Bounds on the lowest ²A₁ and ⁴A₁ levels of Li₂H₂⁵⁺ (triangle with a long tail, R = 1.25 bohr)

Three electrons move in the continuum around fixed nuclei: H(1), H(2) and Li(1) form an equilateral triangle of side R, and Li(2) is a distance 2R beyond Li(1), on the line from the triangle's centre, where R = 1.25. In atomic units Ĥ = h₁ + h₂ + h₃ + 1/r₁₂ + 1/r₁₃ + 1/r₂₃, with h = −∇²/2 − 1/r_H(1) − 1/r_H(2) − 3/r_Li(1) − 3/r_Li(2). Energies omit the nuclear repulsion, 1/1.25 + 2·3/1.25 + 9/2.5 + 2·3/3.637 ≈ 10.850. The point group is C2v, with H(1) at (0, 0.63, −1.75), H(2) at (0, −0.63, −1.75), Li(1) at (0, 0, −0.67) and Li(2) at (0, 0, 1.83). In each of the sectors ²A₁ (totally symmetric) and ⁴A₁, the levels are E₀ ≤ E₁ ≤ …, with each multiplet counted once. Enclose E₀.

Bounds are rounded outwards (lower ones and ρ down, upper ones up). Percentage gaps come from the printed numbers.

The simplest bound unites the centres. With the hydrogen-like g_A = −∇²/2 − 8/r_A, h = (1/8)g_H(1) + (1/8)g_H(2) + (3/8)g_Li(1) + (3/8)g_Li(2), so dropping the repulsion and filling each g's shells gives at least −72 for doublets (1s² 2s) and −48 for quartets (1s 2s 2p). The states of h below −1.9 are counted by the eigenvalues above 1 of its Birman–Schwinger kernel. Expanding that in 1540 Sturmians, with a bound on the rest, shows that eigenvalue number 19 is at most 0.969, so there are only 18: 9×a₁ + 4×b₂ + 4×b₁ + a₂. Gaussian orbitals |i⟩ approximate those, and 4×a₁ + 3×b₂ + 2×b₁ more allow for correlation. Bounds on their residuals prove h ≥ Σ eᵢ|i⟩⟨i| − 1.9(1 − P), where P projects on all 27. These are the main ones used below, with their radius about the centre of charge, their mean inverse distance from each kind of centre (which shows where they sit) and their e:

orbital | √⟨r²⟩ | ⟨1/r_H(1)⟩ | ⟨1/r_Li(1)⟩ | ⟨1/r_Li(2)⟩ | e
1a₁ | 0.912 | 0.82 | 2.99 | 0.40 | −7.316
2a₁ | 1.89 | 0.28 | 0.41 | 2.98 | −6.264
3a₁ | 1.79 | 1.17 | 1.00 | 0.35 | −4.144
1b₂ | 1.65 | 0.86 | 0.92 | 0.35 | −3.651
4a₁ | 1.5 | 0.51 | 0.93 | 0.68 | −3.512
1b₁ | 1.6 | 0.63 | 0.91 | 0.39 | −3.450
5a₁ | 2.3 | 0.47 | 0.54 | 0.57 | −2.564
6a₁ | 2.6 | 0.34 | 0.43 | 0.75 | −2.426
1a₂ | 2.3 | 0.46 | 0.53 | 0.36 | −2.250

Without repulsion a configuration has its bare energy, the sum of its e. Bazley's projection restores part of the repulsion: by Cauchy–Schwarz, 1/r₁₂ is at least the operator that is (Q r₁₂ Q)⁻¹ on a set Q of orbital pairs and 0 elsewhere. One use of it is to split Ĥ into pairs, as half the sum of hᵢ + hⱼ + 2/rᵢⱼ. Each term is then above −12.786 (³A₁) as a triplet and −12.787 (¹A₁) as a singlet. That gives (3/4)(−12.786 − 12.787) ≥ −19.180 for doublets, which have on average 3/2 pairs of each kind, and (3/2)(−12.786) ≥ −19.179 for quartets, whose three pairs are all triplets. With the three projected repulsions kept together, a state with an electron outside P is only known to lie above the other two electrons' bound plus that electron's −1.9. That is a ceiling on the bounds, at −13.191 − 1.9 = −15.091 for doublets and −13.181 − 1.9 = −15.081 for quartets. With all pairs in Q, the sectors with the lowest bounds are:

sector | lowest configuration | bare | configurations | E₀ ≥
²A₁ | (1a₁)² 2a₁ | −7.316 − 7.316 − 6.264 = −20.896 | 1930 | −18.533
²B₂ | (1a₁)² 1b₂ | −7.316 − 7.316 − 3.651 = −18.283 | 1710 | −15.741
²B₁ | (1a₁)² 1b₁ | −7.316 − 7.316 − 3.450 = −18.082 | 1566 | −15.521
²A₂ | (1a₁)² 1a₂ | −7.316 − 7.316 − 2.250 = −16.882 | 1346 | ceiling
⁴A₁ | 1a₁ 2a₁ 3a₁ | −7.316 − 6.264 − 4.144 = −17.724 | 796 | −16.252
⁴B₂ | 1a₁ 2a₁ 1b₂ | −7.316 − 6.264 − 3.651 = −17.231 | 764 | −15.739
⁴B₁ | 1a₁ 2a₁ 1b₁ | −7.316 − 6.264 − 3.450 = −17.030 | 705 | −15.521
⁴A₂ | 1a₁ 2a₁ 1a₂ | −7.316 − 6.264 − 2.250 = −15.830 | 660 | ceiling

The next bare energies in ²A₁ are 1a₁ (2a₁)² at −19.844, (1a₁)² 3a₁ at −18.776 and (1a₁)² 4a₁ at −18.144. The next bare energies in ⁴A₁ are 1a₁ 2a₁ 4a₁ at −17.092, 1a₁ 2a₁ 5a₁ at −16.144 and 1a₁ 2a₁ 6a₁ at −16.006. With Q limited to pairs of the lowest orbitals (36 s in all), the ceiling and the first two levels' bounds are:

orbitals | ²A₁ ceiling | E₀ ≥ | E₁ ≥ | ⁴A₁ ceiling | E₀ ≥ | E₁ ≥
2 | −15.175 | −18.756 | −17.713 | −15.094 | −17.339 | −16.707
3 | −15.157 | −18.735 | −17.703 | −15.090 | −16.703 | −16.326
4 | −15.153 | −18.731 | −17.703 | −15.090 | −16.703 | −16.326
6 | −15.128 | −18.681 | −17.675 | −15.088 | −16.309 | −15.753
9 | −15.125 | −18.675 | −17.667 | −15.086 | −16.303 | −15.613
13 | −15.123 | −18.670 | −17.635 | −15.086 | −16.300 | −15.592
18 | −15.113 | −18.648 | −17.630 | −15.085 | −16.277 | −15.561
22 | −15.105 | −18.631 | −17.581 | −15.082 | −16.263 | −15.533
27 | −15.091 | −18.533 | −17.492 | −15.081 | −16.252 | −15.510

For a normalized ψ of K symmetrized correlated Gaussians, λ = ⟨Ĥ⟩ is an upper bound and r = (Ĥ − λ)ψ is the residual. If λ < ρ ≤ E₁, then (Ĥ − E₀)(Ĥ − ρ) ≥ 0, which gives Temple's E₀ ≥ λ − ‖r‖²/(ρ − λ). Even with half its kinetic energy, h is certified to stay above −14.1. So with T the electrons' kinetic energy and any s > 0, Ĥ + c ≥ (T + s)/2 for c = 42.3 + s/2. Dividing the product by Ĥ + c discounts the residual's short wavelengths, and gives the weighted bound E₀ ≥ λ − μ(ρ + c)/(ρ − λ) for a certified μ ≥ 2⟨r|(T + s)⁻¹|r⟩. Both norms are rounded up far enough to cover the rounding of λ.

²A₁ has ρ = −17.492, s = 10 and c = 47.3:

K | λ | ‖r‖² | μ | Temple's bound | weighted bound | seconds
2 | −17.504 | 64.2 | 1.28 | −5367.6 | −3197.024 | 0.3
4 | −18.120 | 49.1 | 0.421 | −96.4 | −38.103 | 0.5
8 | −18.291 | 33.9 | 0.146 | −60.8 | −23.738 | 1.1
16 | −18.359 | 22.0 | 0.0451 | −43.8 | −19.910 | 2.7
32 | −18.377 | 12.4 | 0.0120 | −32.4 | −18.782 | 7.7
64 | −18.3826 | 6.43 | 0.00264 | −25.61 | −18.4710 | 28
128 | −18.3836 | 3.04 | 0.000565 | −21.80 | −18.4025 | 99

In the last row ρ − λ = 0.8916, so the weighted bound subtracts 0.000565·29.808/0.8916 ≤ 0.0189.

⁴A₁ has ρ = −15.51, s = 10 and c = 47.3:

K | λ | ‖r‖² | μ | Temple's bound | weighted bound | seconds
2 | −15.266 | 49.6 | 1.14 | no bound | no bound | 0.2
4 | −15.882 | 43.1 | 0.424 | −131.8 | −52.116 | 0.5
8 | −16.072 | 32.9 | 0.171 | −74.7 | −25.745 | 1.0
16 | −16.170 | 22.2 | 0.0789 | −49.9 | −19.971 | 2.6
32 | −16.205 | 13.1 | 0.0230 | −35.1 | −17.258 | 7.3
64 | −16.215 | 6.66 | 0.00524 | −25.67 | −16.452 | 27
128 | −16.2172 | 3.39 | 0.00110 | −21.02 | −16.2667 | 89

In the last row ρ − λ = 0.7072, so the weighted bound subtracts 0.00110·31.79/0.7072 ≤ 0.0495.

Here are the lower bounds together. In brackets is each one's gap to the best upper bound, relative to the ionization energy (the ion's ground energy, from a separate trial function, less this level's upper bound: −13.181 + 18.383 = 5.202 for ²A₁) and the mean electron repulsion (1.451 for ⁴A₁).

method | ²A₁ | ⁴A₁
united centres | −72 (1031%) | −48 (2190%)
bare | −20.896 (48%) | −17.724 (104%)
pairs | −19.180 (15%) | −19.179 (204%)
Bazley, 27 orbitals | −18.533 (2.9%) | −16.252 (2.4%)
Temple | −21.80 (66%) | −21.02 (331%)
weighted | −18.4025 (0.36%) | −16.2667 (3.4%)
E₀ ∈ | [−18.4025, −18.3836] | [−16.252, −16.2172]

⁴A₁ − ²A₁ is in [2.1316, 2.1853], and the first row whose bound on ⁴A₁ proves that order is "bare". Adding at least 10.849 for the centres puts ²A₁ above −7.554, at least 4.168 above separated ground-state Li⁺ + Li²⁺ + H⁺ + H⁺ (at most −(3 − 5/16)² − 9/2 ≤ −11.722, by a screened 1s² trial function). Adding at least 10.849 for the centres puts ⁴A₁ above −5.403, at least 4.097 above separated ground-state Li²⁺ + Li²⁺ + H + H⁺ (−9/2 − 9/2 − 1/2 = −9.5). The lowest doublet is ²A₁, as the same methods give ²B₂ ≥ −15.741, ²B₁ ≥ −15.521 and at least −15.091 in every other sector. The lowest quartet is ⁴A₁, as the same methods give ⁴B₂ ≥ −15.739, ⁴B₁ ≥ −15.521 and at least −15.081 in every other sector. The last trial functions have these means, which are not bounds (Σ runs over the electrons or their pairs, and equivalent centres are averaged):

state | kinetic energy | r₁₂ | Σ1/rᵢⱼ | Σ1/r_H(1) | Σ1/r_Li(1) | Σ1/r_Li(2)
²A₁ | 11.752 | 2.06 | 2.343 | 1.969 | 5.736 | 3.778
⁴A₁ | 10.868 | 2.56 | 1.451 | 2.285 | 4.292 | 3.697